Choosing N-representability conditions beyond P, Q and G: 6 electrons in 5 orbitals of molecular silicon dioxide with its O1–Si–O3 angle at 160°

Molecular silicon dioxide (O₂Si, SMILES O=[Si]=O, with its heavy atoms numbered from the left), with its O1–Si–O3 angle set to 160°. It lies in the yz plane. Bond lengths in Å: O1–Si, Si–O3 1.49. We keep 6 electrons in 5 localized RHF/6-31G* orbitals, and freeze the other 24. Filled in the mean field: 1 = πx(O1–Si), 2 = πx(Si–O3), 3 = π(Si–O3). Empty: 4 = πx*(O1–Si–O3), 5 = π*(O1–Si–O3).

H = Σ h_pq E_pq + ½ Σ (pq|rs)(E_pq E_rs − δ_qr E_ps), where E_pq = a_p†a_q + b_p†b_q, and a and b annihilate up and down electrons. Our bounds are for this finite model, defined by these rounded integrals, with h_pq = h_qp, (pq|rs) = (qp|rs) = (rs|pq) and all others zero. All energies are in millihartree.
h11 = −1979, h22 = −2733, h33 = −2724, h44 = −1782, h55 = −1803, h12 = 18, h14 = −11, h24 = −288, h35 = −280
(11|11) = 657, (11|22) = 201, (11|33) = 200, (11|44) = 354, (11|55) = 340, (22|22) = 657, (22|33) = 592, (22|44) = 354, (22|55) = 340, (33|33) = 648, (33|44) = 335, (33|55) = 357, (44|44) = 367, (44|55) = 337, (55|55) = 375
(12|12) = 2, (14|14) = 70, (15|15) = 8, (23|23) = 30, (24|24) = 70, (25|25) = 8, (34|34) = 7, (35|35) = 66, (45|45) = 17
(11|12) = −12, (11|14) = 131, (11|24) = −34, (11|35) = −29, (22|12) = −12, (22|14) = −34, (22|24) = 131, (22|35) = 110, (33|12) = −10, (33|14) = −31, (33|24) = 112, (33|35) = 125, (44|12) = 1, (44|14) = −1, (44|24) = −1, (44|35) = 5, (55|12) = −1, (55|14) = 5, (55|24) = 5, (55|35) = 2
(12|14) = −8, (12|24) = −8, (12|35) = −6, (13|15) = −1, (13|23) = −1, (13|25) = −1, (13|34) = −1, (13|45) = 1, (14|24) = −2, (14|35) = −4, (15|23) = −2, (15|25) = 1, (15|34) = 1, (15|45) = −3, (23|25) = 9, (23|34) = 8, (23|45) = 9, (24|35) = 54, (25|34) = 6, (25|45) = −3, (34|45) = −2

How cheaply can we bound the energy E of the lowest singlet to within 0.1? The variational 2-RDM (two-electron reduced density matrix) lower bound, or bootstrap, is a semidefinite program. Its unknowns are the one- and two-body moments (expectation values), and it minimizes ⟨H⟩ under conditions that the true state meets. The moments that it finds, the minimizer, need not be those of any state. They can be taken real, and averaged over spin rotations and the changes of orbitals' signs that leave H unchanged. We start with the sum rules ⟨N⟩ = 6, ⟨E_pq N⟩ = 6⟨E_pq⟩ and ⟨S²⟩ = 0, and with ⟨O†O⟩ ≥ 0 for every O that removes two electrons (the P condition), adds two (Q) or moves one (G). At each step we try further conditions, going on to larger ones, up to a limit, if none gains much. We shortlist them by their results, and from that list keep the cheapest that meets the target, or else the cheapest that gains at least three quarters as much as the best.

For orbital 1, say, α1 = a1†a1, β1 = b1†b1, α1′ = 1 − α1, n1 = E11, m1 = 2 − n1, S1 is its spin, and z1, s1 and d1 project on zero, single and double occupation. A configuration lists the number of electrons in each orbital. The upper bound comes from a trial state, here the lowest singlet eigenvector, at −9024.850. Its main configurations, with their weights rounded down, are 22200 97.5%, 21111 0.85%, 02220 0.43%, 20220 0.40%, 22002 0.33%, 22101 0.11%. Numbers are computed in floating point unless they are called proved. Proved bounds are rounded outwards. Unproved energies and gains can be off by 1 in their last digit, as we round them so that they add up. Working uses the printed numbers, an expectation value given without working uses the unrounded moments, and a 0 may be a small number rounded.

Step 1. P, Q and G give −9025.964, which leaves a gap of 1.114. We show a few of the moments, rounded, in units of 10⁻⁴. We mostly pick ones that differ a lot from the trial state's, or that a test below depends on.
moment | meaning | trial state | minimizer
d5 | π*(O1–Si–O3) doubly occupied | 39 | 92
m1m2 | holes in πx(O1–Si) times holes in πx(Si–O3) | 2 | 68
m1m3 | holes in πx(O1–Si) times holes in π(Si–O3) | 8 | 137
m1n5 | holes in πx(O1–Si) times electrons in π*(O1–Si–O3) | 10 | 204
S3·S5 | spin correlation of π(Si–O3) and π*(O1–Si–O3) | −78 | −62
E21² | a pair from πx(O1–Si) to πx(Si–O3) | 81 | 99
E53² | a pair from π(Si–O3) to π*(O1–Si–O3) | −1150 | −1376
Against the trial state, the minimizer changes the terms of H that move no electrons by +0.84. Among the others, it saves most on moving a pair from π(Si–O3) to π*(O1–Si–O3) (−1.50), then a pair from πx(O1–Si) to πx*(O1–Si–O3) (−0.97), then a pair from πx(Si–O3) to πx*(O1–Si–O3) (−0.76).
With K = n4 + n5 electrons excited, ⟨K(K − 1)⟩/⟨K⟩ would be 1 for double excitations alone. It is 1.01 in the trial state and 1.67 in the minimizer, whose excitations come in larger bunches.

Erdahl's T1 condition is ⟨O†O + OO†⟩ ≥ 0 for any sum O of products of three annihilators. The three-body terms cancel. T2 is like T1, but for products of a creator followed by two annihilators. The negative eigenvalues of the whole T1 matrix, over spin orbitals, add up to −420 in those units, with most weight on products of the orbitals 145 (19%), 124 (10%), 244 (8%) and 155 (7%). Those of T2 add up to −3055, led by 4†15 (6%), 2†15 (6%), 3†15 (5%) and 1†23 (4%).

To find the numbered tests, we scan thousands of simple inequalities at the minimizer, and pick a few that it breaks, favouring short ones with a large estimated gain.

(1) An odd number of electrons in π(Si–O3) leaves a net spin. With Y = m3 − 1 and T = S3 + 2 S5, Y + 2Tz is odd, so its square is at least 1, and averaging over rotations gives 3Y² + 4T² ≥ 3.
⟨Y²⟩ = ⟨1 − m3 + 2 z3⟩ = 10000 − 215 + 2(53) = 9891
⟨T²⟩ = ⟨¾ s3 + 3 s5 + 4 S3·S5⟩ = ¾(109) + 3(66) + 4(−62) ≈ 32
⟨3Y² + 4T² − 3⟩ = 3(9891) + 4(32) − 30000 = −199, which is impossible. The trial state gives 18.3.

(2) An orbital that is empty or doubly occupied acts as a spin ½ (Anderson's pseudospin), which adding a pair flips. W = ¼[(n1 − 1)(n2 − 1) + (E12² + E21²)] is a product of the pseudospins of πx(O1–Si) and πx(Si–O3). It is ¼ or −¾ if neither is singly occupied, and otherwise 0. So W ≤ ¼(1 − s2).
⟨¼(1 − s2) − W⟩ = ⟨¼ m1 + ½ z2 − ¼ m1m2 − ½ E21²⟩ = ¼(122) + ½(53) − ¼(68) − ½(99) = −9.5, which is impossible. The trial state gives 6.7. Mixing in 9.5/16.2 ≈ 59% of the trial state would repair it, so alone it can close at most that much of the gap.

Braces limit O to some orbitals. Three sets in braces give the orbitals for each of O's three factors. Doublet or quartet limits O to that spin. We can ask that a few orbitals have a positive reduced density matrix, with only the electron numbers and spins that the other orbitals can complete. Its higher moments are new unknowns, shared with any other condition on those orbitals.
A condition's cost is its number of Lagrange multipliers: one for an equation or inequality, and r(r + 1)/2 for each spin block with r rows, which makes 1000 for P, Q and G. Its least eigenvalue is that of its matrix at the current minimizer, in the moments' units, with a row for each distinct product of operators. Its gain is the rise in the bound when we add it and solve again. A density matrix has a row for each allowed state. Higher moments are chosen to make the least eigenvalue as large as possible, even where kept conditions share them.
To search for good orbitals for a type of condition, we estimate the gains of many choices, solve with up to three of the most promising, and list the best. Other candidates may just take the orbitals of a numbered test. In all we solve with 17 conditions, and list 8.
condition | cost | least eigenvalue | gain
(2) alone | 1 | – | 0.054
quartet T2 on {3,5} | 3 | −8.2 | 0.012
density matrix of {3,5} | 15 | −2.0 | 0.012
(1) for every choice of orbitals | 20 | – | 0.012
T1 on {1}{3,5}{1,2,4} | 65 | −34 | 0.186
density matrix of {1,4,5} | 91 | −7.6 | 0.711
T2 on {1,2,4}†{1}{3,5} | 99 | −13 | 0.274
doublet T2 on {1,4}†{1,2}{2,4} | 105 | −14 | 0.103
We keep the density matrix of {1,4,5}, and the gap falls to 0.403.

Step 2.
moment | meaning | trial state | minimizer
n5 | electrons in π*(O1–Si–O3) | 184 | 197
m1n5 | holes in πx(O1–Si) times electrons in π*(O1–Si–O3) | 10 | 31
m3n5 | holes in π(Si–O3) times electrons in π*(O1–Si–O3) | 259 | 278
n4n5 | electrons in πx*(O1–Si–O3) times electrons in π*(O1–Si–O3) | 109 | 128
E53² | a pair from π(Si–O3) to π*(O1–Si–O3) | −1150 | −1240

The negative eigenvalues of T1 add up to −60, led by 124 (14%), 355 (12%), 144 (9%) and 145 (9%). Those of T2 add up to −411, led by 2†14 (5%), 4†25 (5%), 1†15 (4%) and 3†14 (4%).

(3) This tests the amplitude for moving a pair from πx*(O1–Si–O3) to π*(O1–Si–O3) with the T2 operators u = a4†a3a5, v = b4†b3a5 and w = b5†a3b4, writing (u,v) for ⟨u†v + vu†⟩.
(u,u) = ⟨α3α4′α5 + α3′α4α5′⟩ = ⟨½ n5 + ¼ m3n4 − ¼ m3n5 − ¼ n4n5 − ⅓ S3·S4 + ⅓ S3·S5 − ⅓ S4·S5⟩ = ½(197) + ¼(117) − ¼(278) − ¼(128) − ⅓(10) + ⅓(−77) − ⅓(−11) ≈ 0.9
(v,v) = ⟨β3β4′α5 + β3′β4α5′⟩ = ⟨½ n5 + ¼ m3n4 − ¼ m3n5 − ¼ n4n5 − ⅓ S3·S4 − ⅓ S3·S5 + ⅓ S4·S5⟩ = ½(197) + ¼(117) − ¼(278) − ¼(128) − ⅓(10) − ⅓(−77) + ⅓(−11) ≈ 45
(w,w) = ⟨α3β4β5′ + α3′β4′β5⟩ = ⟨½ n4 − ¼ m3n4 + ¼ m3n5 − ¼ n4n5 − ⅓ S3·S4 + ⅓ S3·S5 − ⅓ S4·S5⟩ = ½(300) − ¼(117) + ¼(278) − ¼(128) − ⅓(10) + ⅓(−77) − ⅓(−11) ≈ 133
(u,v) = ⟨a3†b4†b3a4⟩ = ⟨−⅔ S3·S4⟩ = −⅔(10) ≈ −6.7
(u,w) = ⟨a5†b5†b4a4⟩ = ⟨½ E54²⟩ = ½(24) = 12
(v,w) = 0
For O = 15u + 2v − w, (O,O) = 225(0.9) + 4(45) + 133 + 60(−6.7) − 30(12) − 4(0) = −246.5, which is impossible. The trial state gives 146. So alone it can close at most 246.5/392.5 ≈ 63% of the gap.

We solve with 21 conditions, and list 10.
condition | cost | least eigenvalue | gain
(3) alone | 1 | – | 0.011
(3) with any coefficients | 6 | −1.2 | 0.011
quartet T1 on {1,2,3,4} | 10 | 0.08 | 0.000
doublet T2 on {2}†{3,5}{1,2,4} | 78 | −2.0 | 0.013
density matrix of {1,2,4} | 91 | −0.33 | 0.058
T2 on {1,2,4}†{2}{3,5} | 99 | −2.1 | 0.029
T2 on {1,2,4}†{1}{3,5} | 99 | −1.9 | 0.012
T1 on {3}{2,5}{1,3,4,5} | 106 | −1.2 | 0.006
quartet T2 on {2,4}†{1,3,4,5}{2,3,4,5} | 210 | −3.2 | 0.096
T1 on {1,2,4,5} | 220 | −2.9 | 0.012
The last addition has cut the gain of T2 on {1,2,4}†{1}{3,5} from 0.274 to 0.012. We keep quartet T2 on {2,4}†{1,3,4,5}{2,3,4,5}, and the gap falls to 0.307.

Step 3.
moment | meaning | trial state | minimizer
d5 | π*(O1–Si–O3) doubly occupied | 39 | 47
m1n5 | holes in πx(O1–Si) times electrons in π*(O1–Si–O3) | 10 | 28
S2·S5 | spin correlation of πx(Si–O3) and π*(O1–Si–O3) | 8 | 10
E42² | a pair from πx(Si–O3) to πx*(O1–Si–O3) | −1240 | −1281
E53² | a pair from π(Si–O3) to π*(O1–Si–O3) | −1150 | −1206

The negative eigenvalues of T1 add up to −52, led by 145 (19%), 124 (12%), 355 (12%) and 245 (10%). Those of T2 add up to −287, led by 1†15 (6%), 1†24 (5%), 3†14 (5%) and 5†35 (4%).

(4) W = 5 S3·S5 − 3 S2·S5 vanishes unless π*(O1–Si–O3) has an unpaired electron. If only orbital 3 has one too, W ≥ −15/4, and if only 2 has, W ≥ −¾. If both have, W is ½ in the quartet and −4 or 3 in the doublets. So W ≥ −4 s5.
⟨4 s5 + 5 S3·S5 − 3 S2·S5⟩ = 4(101) + 5(−77) − 3(10) = −11, which is impossible. The trial state gives 9.6.

We solve with 26 conditions, and list 12.
condition | cost | least eigenvalue | gain
quartet T2 on {1,2,4} | 45 | −2.5 | 0.022
quartet T1 | 55 | 0 | 0.000
(4) for every choice of orbitals | 60 | – | 0.006
density matrix of {1,2,4} | 91 | −0.30 | 0.042
density matrix of {2,3,5} | 91 | −0.24 | 0.033
doublet T2 on {1,2,4}†{5}{1,2,4} | 171 | −1.9 | 0.015
T1 on {3,5}{1,2,4}{1,2,4} | 192 | −3.6 | 0.043
T1 on {1,2,3,4} | 220 | −1.5 | 0.011
density matrices of {1,2,4}, {2,3,5} and {3,4,5} | 273 | −0.30 | 0.090
T2 on {3,4,5}†{2,3}{3,5} | 276 | −2.3 | 0.023
quartet T2 on {1,2,4,5}†{1,4,5}{3,4,5} | 300 | −3.5 | 0.058
T2 on {1,2,4}†{1,4}{3,5} | 378 | −3.9 | 0.057
We keep the density matrices of {1,2,4}, {2,3,5} and {3,4,5}, and the gap falls to 0.217.

Step 4. The unit is now 10⁻⁵.
moment | meaning | trial state | minimizer
n5 | electrons in π*(O1–Si–O3) | 1840 | 1912
m1m3 | holes in πx(O1–Si) times holes in π(Si–O3) | 83 | 155
m1n5 | holes in πx(O1–Si) times electrons in π*(O1–Si–O3) | 100 | 184
E42² | a pair from πx(Si–O3) to πx*(O1–Si–O3) | −12398 | −12693
E53² | a pair from π(Si–O3) to π*(O1–Si–O3) | −11495 | −11960
Against the trial state, the minimizer changes the terms of H that move no electrons by +0.540. Among the others, it saves most on moving a pair from π(Si–O3) to π*(O1–Si–O3) (−0.307), then a pair from πx(Si–O3) to πx*(O1–Si–O3) (−0.207), then an electron from πx(O1–Si) to πx*(O1–Si–O3) (−0.119).

The negative eigenvalues of T1 add up to −233, led by 355 (20%), 145 (17%), 124 (13%) and 255 (9%). Those of T2 add up to −1277, led by 1†15 (9%), 3†14 (6%), 1†13 (5%) and 4†45 (4%).

We solve with 9 conditions, and list 5.
condition | cost | least eigenvalue | gain
quartet T1 | 55 | 0 | 0.000
quartet T2 on {1,3,4,5} | 300 | −13 | 0.008
T2 on {1,2,4}†{1,4}{3,5} | 378 | −18 | 0.024
density matrix of {1,3,4,5} | 475 | −2.7 | 0.093
doublet T2 on {1,2,4}†{3,5}{1,2,4} | 666 | −24 | 0.047
We keep the density matrix of {1,3,4,5}, and the gap falls to 0.124.

Step 5.
moment | meaning | trial state | minimizer
d4 | πx*(O1–Si–O3) doubly occupied | 905 | 929
d5 | π*(O1–Si–O3) doubly occupied | 390 | 409
n4 | electrons in πx*(O1–Si–O3) | 2903 | 2941
E42² | a pair from πx(Si–O3) to πx*(O1–Si–O3) | −12398 | −12674
E53² | a pair from π(Si–O3) to π*(O1–Si–O3) | −11495 | −11819

The negative eigenvalues of T1 add up to −105, led by 355 (22%), 245 (12%), 145 (12%) and 255 (10%). Those of T2 add up to −696, led by 1†15 (6%), 1†25 (6%), 2†13 (5%) and 5†35 (5%).

T2′ extends T2 by letting each of its two squares add its own single annihilators, on any of the same orbitals, to O.
We solve with 20 conditions, and list 12.
condition | cost | least eigenvalue | gain
quartet T1 | 55 | 0 | 0.000
density matrix of {2,3,4} | 91 | 0 | 0.001
quartet T2 on {1,2,3,4} | 300 | −0.80 | 0.001
density matrices of {1,2,3}, {1,2,5}, {2,3,4} and {2,4,5} | 364 | 0 | 0.002
T2 on {1,2}†{3,5}{1,2,4} | 378 | −16 | 0.015
T1 on {1,2,4}{1,2,4}{2,3,4,5} | 379 | −11 | 0.011
doublet T2 on {1,2,4}†{3,5}{1,2,4} | 666 | −18 | 0.020
all of T1 | 875 | −25 | 0.022
quartet T2 | 1275 | −22 | 0.037
T2 on {1,2,4}†{1,4,5}{2,3,5} | 1626 | −18 | 0.021
T2′ on {2,3,4,5} | 2928 | −1.9 | 0.006
T2 on {1,2,4,5}†{1,3,5}{1,2,3,4,5} | 4236 | −21 | 0.034
We keep quartet T2, and the gap falls to 0.087.

These five additions cost 2324, and meet the target. Leaving out each addition in turn would lose 0.000, 0.000, 0.000, 0.047 and 0.037. So the density matrices of {1,2,4}, {2,3,5} and {3,4,5}, the costliest that the target can spare, could now be dropped, which would save 273 and leave a gap of 0.087. For comparison, P, Q and G would leave 0.273 with all of T1 at a cost of 875, or 0.006 with all of T2′ at a cost of 10455.

For the conditions that we kept, the Lagrange multipliers write H as a constant plus terms with nonnegative expectation values (a sum-of-squares certificate, too long to print). Rounding them and the trial state, checking in exact arithmetic and rounding the result outwards proves −9024.938 ≤ E ≤ −9024.850.
Evaluating the certificate in the trial state shows where the remaining gap is, rounded so as to add up: 0.002 in P, 0.006 in Q, 0.073 in G, 0.002 in the density matrix of {1,3,4,5} and 0.004 in quartet T2. The other conditions have under 0.001 each.